Four spins coupled to three boson modes

X and Z are Pauli matrices, a string is a product of them, and a₁, a₂ and a₃ annihilate bosons. Enclose the lowest eigenvalue E₀ of
  (a) H = Z₁Z₄ − 2X₁ − 2X₂ − X₃ − 3X₄ + a₁†a₁ + (a₁ + a₁†)(2Z₁ + Z₂ + Z₃) + a₂†a₂ + (a₂ + a₂†)(Z₁ + 2Z₂ + 2Z₄) + a₃†a₃ + (a₃ + a₃†)(2Z₃ + Z₄)
  (b) H = −Z₁Z₄ − X₁ − 3X₂ − X₃ − X₄ + 4a₁†a₁ + (a₁ + a₁†)(Z₁ + Z₂ + Z₃) + 4a₂†a₂ + (a₂ + a₂†)(−Z₁ + 2Z₂ + 2Z₄) + a₃†a₃ + (a₃ + a₃†)(Z₃ + 2Z₄)
  (c) H = −Z₁Z₄ − X₁ − 2X₂ − 2X₃ − X₄ + 2a₁†a₁ + (a₁ + a₁†)(Z₁ + 2Z₂ + 2Z₃) + 2a₂†a₂ + (a₂ + a₂†)(Z₁ + Z₂ − Z₄) + a₃†a₃ + (a₃ + a₃†)(Z₃ + Z₄)

Bounds are rounded outwards (lower ones down, upper ones up). Percentages come from the rounded numbers as printed.

(a) A mode of frequency ω that couples to a spin operator Q has ωa†a + (a + a†)Q = ω(a + Q/ω)†(a + Q/ω) − Q²/ω. The first term is nonnegative, and is dropped. Here Q²/ω is
  (2Z₁ + Z₂ + Z₃)²/1 = 6 + 4Z₁Z₂ + 4Z₁Z₃ + 2Z₂Z₃, for a₁
  (Z₁ + 2Z₂ + 2Z₄)²/1 = 9 + 4Z₁Z₂ + 4Z₁Z₄ + 8Z₂Z₄, for a₂
  (2Z₃ + Z₄)²/1 = 5 + 4Z₃Z₄, for a₃
so H ≥ −20 + K, with K = −3Z₁Z₄ − 2X₁ − 2X₂ − X₃ − 3X₄ − 8Z₁Z₂ − 4Z₁Z₃ − 2Z₂Z₃ − 8Z₂Z₄ − 4Z₃Z₄. On any set of mutually anticommuting strings P, Σ⟨P⟩² ≤ 1, because the operator Σ⟨P⟩P has the mean Σ⟨P⟩² and squares to that same number. These inequalities can be added with weights. The weighted sets
  7 × {X₁, Z₁Z₂}
  1 × {X₂, Z₁Z₂}
  4 × {X₃, Z₁Z₃}
  2 × {X₂, Z₂Z₃}
  3 × {Z₁Z₄, X₄}
  4 × {X₂, Z₂Z₄}
  4 × {X₄, Z₂Z₄}
  4 × {X₄, Z₃Z₄}
add up to 3⟨Z₁Z₄⟩² + 7⟨X₁⟩² + 7⟨X₂⟩² + 4⟨X₃⟩² + 11⟨X₄⟩² + 8⟨Z₁Z₂⟩² + 4⟨Z₁Z₃⟩² + 2⟨Z₂Z₃⟩² + 8⟨Z₂Z₄⟩² + 4⟨Z₃Z₄⟩² ≤ 29. By Cauchy–Schwarz, with each squared coupling divided by its coefficient in that sum,
  ⟨K⟩² ≤ 29·(9/3 + 4/7 + 4/7 + 1/4 + 9/11 + 64/8 + 16/4 + 4/2 + 64/8 + 16/4) = 278777/308,
so E₀ ≥ −50.0853.

For an upper bound, give the spins (⟨Z⟩, ⟨X⟩) = (1, 0), (1, 0), (1, 0), (1, 0), so that ⟨Q⟩ is 4 for a₁, 5 for a₂ and 3 for a₃. A coherent state with a = −⟨Q⟩/ω adds −⟨Q⟩²/ω, and ⟨H⟩ = 1 − 16 − 25 − 9 = −49.

Hence −50.0853 ≤ E₀ ≤ −49, a gap of 2.2% of the trial energy's depth below the mean over all spin states with no bosons (at 0).

(b) Here Q²/ω is
  (Z₁ + Z₂ + Z₃)²/4 = 3/4 + (1/2)Z₁Z₂ + (1/2)Z₁Z₃ + (1/2)Z₂Z₃, for a₁
  (−Z₁ + 2Z₂ + 2Z₄)²/4 = 9/4 − Z₁Z₂ − Z₁Z₄ + 2Z₂Z₄, for a₂
  (Z₃ + 2Z₄)²/1 = 5 + 4Z₃Z₄, for a₃
so H ≥ −8 + K, with K = −X₁ − 3X₂ − X₃ − X₄ + (1/2)Z₁Z₂ − (1/2)Z₁Z₃ − (1/2)Z₂Z₃ − 2Z₂Z₄ − 4Z₃Z₄. The weighted sets
  1 × {X₁, Z₁Z₂}
  1 × {X₁, Z₁Z₃}
  1 × {X₂, Z₂Z₃}
  4 × {X₂, Z₂Z₄}
  3 × {X₃, Z₃Z₄}
  3 × {X₄, Z₃Z₄}
add up to 2⟨X₁⟩² + 5⟨X₂⟩² + 3⟨X₃⟩² + 3⟨X₄⟩² + ⟨Z₁Z₂⟩² + ⟨Z₁Z₃⟩² + ⟨Z₂Z₃⟩² + 4⟨Z₂Z₄⟩² + 6⟨Z₃Z₄⟩² ≤ 13. By Cauchy–Schwarz,
  ⟨K⟩² ≤ 13·(1/2 + 9/5 + 1/3 + 1/3 + (1/4)/1 + (1/4)/1 + (1/4)/1 + 4/4 + 16/6) = 5759/60,
so E₀ ≥ −17.7972.

For an upper bound, give the spins (⟨Z⟩, ⟨X⟩) = (−0.6, 0.8), (−0.8, 0.6), (−1, 0), (−1, 0), so that ⟨Q⟩ is −2.4 for a₁, −3 for a₂ and −3 for a₃. Then ⟨H⟩ = −(−0.6)·(−1) − 0.8 − 3·0.6 − 0.25·5.76 − 0.25·9 − 9 = −15.89.

Hence −17.7972 ≤ E₀ ≤ −15.89, a gap of 12% of the trial energy's depth below the mean over all spin states with no bosons (at 0).

(c) Here Q²/ω is
  (Z₁ + 2Z₂ + 2Z₃)²/2 = 9/2 + 2Z₁Z₂ + 2Z₁Z₃ + 4Z₂Z₃, for a₁
  (Z₁ + Z₂ − Z₄)²/2 = 3/2 + Z₁Z₂ − Z₁Z₄ − Z₂Z₄, for a₂
  (Z₃ + Z₄)²/1 = 2 + 2Z₃Z₄, for a₃
so H ≥ −8 + K, with K = −X₁ − 2X₂ − 2X₃ − X₄ − 3Z₁Z₂ − 2Z₁Z₃ − 4Z₂Z₃ + Z₂Z₄ − 2Z₃Z₄. The weighted sets
  2 × {X₁, Z₁Z₂}
  1 × {X₂, Z₁Z₂}
  2 × {X₃, Z₁Z₃}
  3 × {X₂, Z₂Z₃}
  1 × {X₃, Z₂Z₃}
  1 × {X₄, Z₂Z₄}
  1 × {X₃, Z₃Z₄}
  1 × {X₄, Z₃Z₄}
add up to 2⟨X₁⟩² + 4⟨X₂⟩² + 4⟨X₃⟩² + 2⟨X₄⟩² + 3⟨Z₁Z₂⟩² + 2⟨Z₁Z₃⟩² + 4⟨Z₂Z₃⟩² + ⟨Z₂Z₄⟩² + 2⟨Z₃Z₄⟩² ≤ 12. By Cauchy–Schwarz,
  ⟨K⟩² ≤ 12·(1/2 + 4/4 + 4/4 + 1/2 + 9/3 + 4/2 + 16/4 + 1 + 4/2) = 180,
so E₀ ≥ −8 − 6√5 ≥ −21.4165.

For an upper bound, give the spins (⟨Z⟩, ⟨X⟩) = (−0.96, 0.28), (−0.96, 0.28), (−0.96, 0.28), (−0.96, 0.28), so that ⟨Q⟩ is −4.8 for a₁, −0.96 for a₂ and −1.92 for a₃. Then ⟨H⟩ = −(−0.96)·(−0.96) − 0.28 − 2·0.28 − 2·0.28 − 0.28 − 0.5·23.04 − 0.5·0.9216 − 3.6864 = −18.2688.

Hence −21.4165 ≤ E₀ ≤ −18.2688, a gap of 17% of the trial energy's depth below the mean over all spin states with no bosons (at 0).